A wire network of four cells at flux 1/6 per square

· 1 ·
2 1 3
4 · ·

Equal digits mark the unit squares of one cell, and thin wires follow the cells' outlines. With f = 1/6 flux quanta per square, bound the lowest eigenvalue λ of (−i d/ds − a)², where a is the vector potential along a wire and junctions are Kirchhoff. In a superconductor, λ sets the Little–Parks shift of Tc.

Bounds are rounded outwards (lower ones down, upper ones up). Percentages come from the printed bounds.

From the picture's lower left corner, the junctions are at A(1, 2), B(2, 2), C(0, 1), D(1, 1), E(2, 1). A ring of length P whose flux is δ from an integer costs at least (2πδ/P)². Share out each wire's kinetic energy among rings:

cells enclosed | wires | P | flux | level | share | share×level ≥
3 | BE BE′ | 4 | 1/6 | π²/144 | 1/2 | 0.0342
4 | CD CD′ | 4 | 1/6 | π²/144 | 1/2 | 0.0342
1, 2 | AB AC BE CD DE | 8 | 1/2 | π²/64 | 1/2 | 0.0771
1, 3 | AB AD BE′ DE | 8 | 1/2 | π²/64 | 1/2 | 0.0771
2, 4 | AC AD CD′ | 6 | 1/3 | π²/81 | 1/2 | 0.0609

No wire's shares may exceed 1 in all, and each wire collects share×level from every ring through it. The phase θ is for later.

wire | cells beside it | ℓ | θ = 2πf∫x dy | share used | cost per probability
AB | 1 | 3 | −π/3 | 1 | 0.0771 + 0.0771 = 0.1542
AC | 2 | 2 | 0 | 1 | 0.0771 + 0.0609 = 0.1380
AD | 1, 2 | 1 | −π/3 | 1 | 0.0771 + 0.0609 = 0.1380
BE | 1, 3 | 1 | −2π/3 | 1 | 0.0342 + 0.0771 = 0.1113
BE′ | 3 | 3 | −π | 1 | 0.0342 + 0.0771 = 0.1113
CD | 2, 4 | 1 | 0 | 1 | 0.0342 + 0.0771 = 0.1113
CD′ | 4 | 3 | π/3 | 1 | 0.0342 + 0.0609 = 0.0951
DE | 1 | 1 | 0 | 1 | 0.0771 + 0.0771 = 0.1542

The cheapest wire bounds the whole, so λ ≥ 0.0951, set by CD′. From above, London's trial state has constant modulus. If its phase winds (0, 0, 0, 0) times around the cells, its loop currents 2πj obey Kirchhoff's equations, with lengths as resistances and winding − flux as the source:

6j₁ − j₂ − j₃ = −1/3
−j₁ + 4j₂ − j₄ = −1/6
−j₁ + 4j₃ = −1/6
−j₂ + 4j₄ = −1/6

Thus j ≈ (−0.0785, −0.0765, −0.0613, −0.0608), and Σj×(right side) ≈ 0.05927. Times 4π², over the total length 15, this gives λ ≤ 0.1560. The windings (1, 0, 0, 0) give the next-lowest value, 0.2227.

Solving on each wire gives an exact count. The levels below k² number Σ⌊kℓ/π⌋ plus the negative pivots of the Hermitian matrix with diagonal Σ cot kℓ and off-diagonals −Σexp(iθ)/sin kℓ.

Here every kℓ is below π, so only the pivots count.

k | pivots, A to E | count
0.3859 | 3.93, 3.03, 3.35, 1.68, 0.0018 | 0
0.386 | 3.93, 3.03, 3.35, 1.68, −0.00066 | 1

The count gives 0.148918 ≤ λ ≤ 0.148996. The rings reach 64% of that upper bound, and London's exceeds it by 4.7%.

The three methods at this and other fields:

flux f | rings' bound, best shares | λ | London's bound | windings
1/20 | 0.00956 | 0.0140 to 0.0141 | 0.0141 | (0, 0, 0, 0)
1/10 | 0.0382 | 0.0557 to 0.0558 | 0.0562 | (0, 0, 0, 0)
1/6 | 0.0983 | 0.148918 to 0.148996 | 0.156 | (0, 0, 0, 0)
1/5 | 0.0986 | 0.187 to 0.188 | 0.209 | (1, 0, 0, 0)
3/10 | 0.128 | 0.216 to 0.217 | 0.242 | (1, 0, 0, 0)
2/5 | 0.0605 | 0.258 to 0.259 | 0.387 | (1, 0, 0, 0)
1/2 | 0.154 | 0.272 to 0.273 | 0.428 | (1, 0, 1, 1)